A sum of squares for spinless fermions on a star with four arms

The c are fermion operators, and n = c†c. There are N particles. Enclose the lowest eigenvalue E₀ of
  (a) H = −2n₁n₂ − 2n₁n₃ − 2n₁n₄ − 2n₁n₅ − (c†₁c₂ + c†₁c₃ + c†₁c₄ + c†₁c₅ + h.c.); N = 2
  (b) H = 2n₁n₂ + 2n₁n₃ + 2n₁n₄ + 2n₁n₅ − (c†₁c₂ + c†₁c₃ + c†₁c₄ + c†₁c₅ + h.c.); N = 2

Bounds are rounded outwards (lower ones down, upper ones up). Unless stated otherwise, percentages come from the rounded numbers as printed.

(a) The aim is to write the energy as a constant plus squares A†A, whose means cannot be negative. H is unchanged by complex conjugation and the site permutations (2 3 4 5) and (2 3). Average the ground state over the group that these generate, and write ≃ between operators that then have equal means. Then H ≃ −8c†₁c₂ − 8n₁n₂. Take
  A₁ = c†₃ − n₁c†₃
    A₁†A₁ = 1 − n₁ − n₃ + n₁n₃ ≃ 1 − n₁ − n₂ + n₁n₂
  A₂ = 5n₁ − 4n₅ − 8c†₁c₅ + 2c†₅c₁ (a G condition, as squares of one-body operators are called)
    A₂†A₂ = 29n₁ + 80n₅ − 108n₁n₅ − (48c†₁c₅ + h.c.) ≃ 29n₁ + 80n₂ − 96c†₁c₂ − 108n₁n₂
  (Σn − 2) ≃ −2 + n₁ + 4n₂, whose mean is 0
Let W = 12A₁†A₁ + A₂†A₂ − 17(Σn − 2), and compare it with the energy term by term:
operator | coefficient in W | in 12H
c†₁c₂ | −96 | −96
n₁n₂ | 12 − 108 = −96 | −96
n₂ | 12·(−1) + 80 − 17·4 = 0 | 0
n₁ | 12·(−1) + 29 − 17 = 0 | 0
1 | 12 − 17·(−2) = 46 | 0
So 12H ≃ W − 46. As ⟨W⟩ ≥ 0, E₀ ≥ −23/6 ≥ −3.8334.

For an upper bound, fill the orthogonal orbitals (0, −3, −1, 0, 4) and (3, 1, 1, 1, 1). Then γᵢⱼ = ⟨c†ᵢcⱼ⟩ is the sum of vᵢvⱼ/|v|² over the orbitals v, so γ₁₁ = γ₅₅ = 9/13, γ₂₂ = 11/26, γ₃₃ = 3/26, γ₄₄ = 1/13, γ₁₂ = γ₁₃ = γ₁₄ = γ₁₅ = 3/13. By Wick's theorem, ⟨nᵢnⱼ⟩ = γᵢᵢγⱼⱼ − γᵢⱼ², so ⟨n₁n₂⟩ = 81/338, ⟨n₁n₃⟩ = 9/338, ⟨n₁n₄⟩ = 0, ⟨n₁n₅⟩ = 72/169. This gives −8·(3/13) = −24/13 from the hopping and −2·(81/338) − 2·(9/338) − 2·(72/169) = −18/13 from the interaction. So ⟨H⟩ = −42/13 ≤ −3.2307.

Hence −3.8334 ≤ E₀ ≤ −3.2307, a gap of 33% of the energy that the trial state gains by hopping (1.846). Numerically (uncertified) E₀ ≈ −3.2361, so the lower bound has over 99% of the slack. Of the unrounded lower bound's slack in the ground state, in shares rounded to add up, the squares in turn hold 23%, 77%.

(b) Average as before. Then H ≃ −8c†₁c₂ + 8n₁n₂. Take
  A₁ = n₁c₂ + n₁c₃ + n₁c₄ + n₁c₅
    A₁†A₁ = n₁n₂ + n₁n₃ + n₁n₄ + n₁n₅ + (n₁c†₂c₃ + n₁c†₂c₄ + n₁c†₂c₅ + n₁c†₃c₄ + n₁c†₃c₅ + n₁c†₄c₅ + h.c.) ≃ 4n₁n₂ + 12n₁c†₂c₃
  A₂ = 10c†₁ + 2c†₂ + 2c†₃ + 2c†₄ + 2c†₅ + 3n₁c†₂ + 3n₁c†₃ − n₁c†₄ + 3n₁c†₅ − 8n₄c†₁
    A₂†A₂ = 116 − 40n₁ − 4n₂ − 4n₃ − 100n₄ − 4n₅ − 21n₁n₂ − 21n₁n₃ + 99n₁n₄ − 21n₁n₅ − (50c†₁c₂ + 50c†₁c₃ + 2c†₁c₄ + 50c†₁c₅ + 4c†₂c₃ + 4c†₂c₄ + 4c†₂c₅ + 4c†₃c₄ + 4c†₃c₅ + 4c†₄c₅ + 21n₁c†₂c₃ + n₁c†₂c₄ + 21n₁c†₂c₅ + n₁c†₃c₄ + 21n₁c†₃c₅ + n₁c†₄c₅ − 40n₄c†₁c₂ − 40n₄c†₁c₃ − 40n₄c†₁c₅ + h.c.) ≃ 116 − 40n₁ − 112n₂ − 304c†₁c₂ − 48c†₂c₃ + 36n₁n₂ − 132n₁c†₂c₃ + 240n₂c†₁c₃
  A₃ = 2n₁ − c†₁c₂ − c†₁c₄ − 2c†₁c₅ + 6n₁n₃
    A₃†A₃ = 4n₁ + n₂ + n₄ + 4n₅ − n₁n₂ + 60n₁n₃ − n₁n₄ − 4n₁n₅ − (2c†₁c₂ + 2c†₁c₄ + 4c†₁c₅ − c†₂c₄ − 2c†₂c₅ − 2c†₄c₅ + n₁c†₂c₄ + 2n₁c†₂c₅ + 2n₁c†₄c₅ + 6n₃c†₁c₂ + 6n₃c†₁c₄ + 12n₃c†₁c₅ + h.c.) ≃ 4n₁ + 6n₂ − 16c†₁c₂ + 10c†₂c₃ + 54n₁n₂ − 10n₁c†₂c₃ − 48n₂c†₁c₃
  (Σn − 2) ≃ −2 + n₁ + 4n₂, whose mean is 0
Let W = 15A₁†A₁ + A₂†A₂ + 5A₃†A₃ + 20(Σn − 2):
operator | in W | in 48H
c†₁c₂ | −304 + 5·(−16) = −384 | −384
n₁n₂ | 15·4 + 36 + 5·54 = 366 | 384
n₁c†₂c₃ | 15·12 − 132 + 5·(−10) = −2 | 0
n₁ | −40 + 5·4 + 20 = 0 | 0
n₂ | −112 + 5·6 + 20·4 = −2 | 0
c†₂c₃ | −48 + 5·10 = 2 | 0
n₂c†₁c₃ | 240 + 5·(−48) = 0 | 0
1 | 116 + 20·(−2) = 76 | 0
So 48H ≃ W − 76 + 2n₂ − 2c†₂c₃ + 18n₁n₂ + 2n₁c†₂c₃. As ⟨W⟩ ≥ 0 and products of n's have means in [0, 1] and the other terms in [−½, ½], E₀ ≥ (−76 − 1 − 1)/48 = −13/8 = −1.625.

For an upper bound, take the state (unnormalized; a ket lists its sites' occupations, and its own creation operators stand in the order of those sites):
  4|11000⟩ − 2|10100⟩ − |10010⟩ − |10001⟩ − 5|01100⟩ − 4|01010⟩ − 4|01001⟩ + |00110⟩ + |00101⟩ on sites 1, 2, 3, 4 and 5, with ⟨c†₁c₂⟩ = ⟨c†₁c₃⟩ = ⟨c†₁c₄⟩ = ⟨c†₁c₅⟩ = 2/9, ⟨n₁n₂⟩ = 16/81, ⟨n₁n₃⟩ = 4/81, ⟨n₁n₄⟩ = ⟨n₁n₅⟩ = 1/81
This gives −8·(2/9) = −16/9 from the hopping and 2·(16/81) + 2·(4/81) + 4·(1/81) = 44/81 from the interaction. So ⟨H⟩ = −100/81 ≤ −1.2345.

Hence −1.625 ≤ E₀ ≤ −1.2345, a gap of 22% of the energy that the trial state gains by hopping (1.778). Numerically E₀ ≈ −1.2361, so the lower bound has over 99% of the slack. The squares hold 0%, 40%, 39%, and the leftover terms 21%.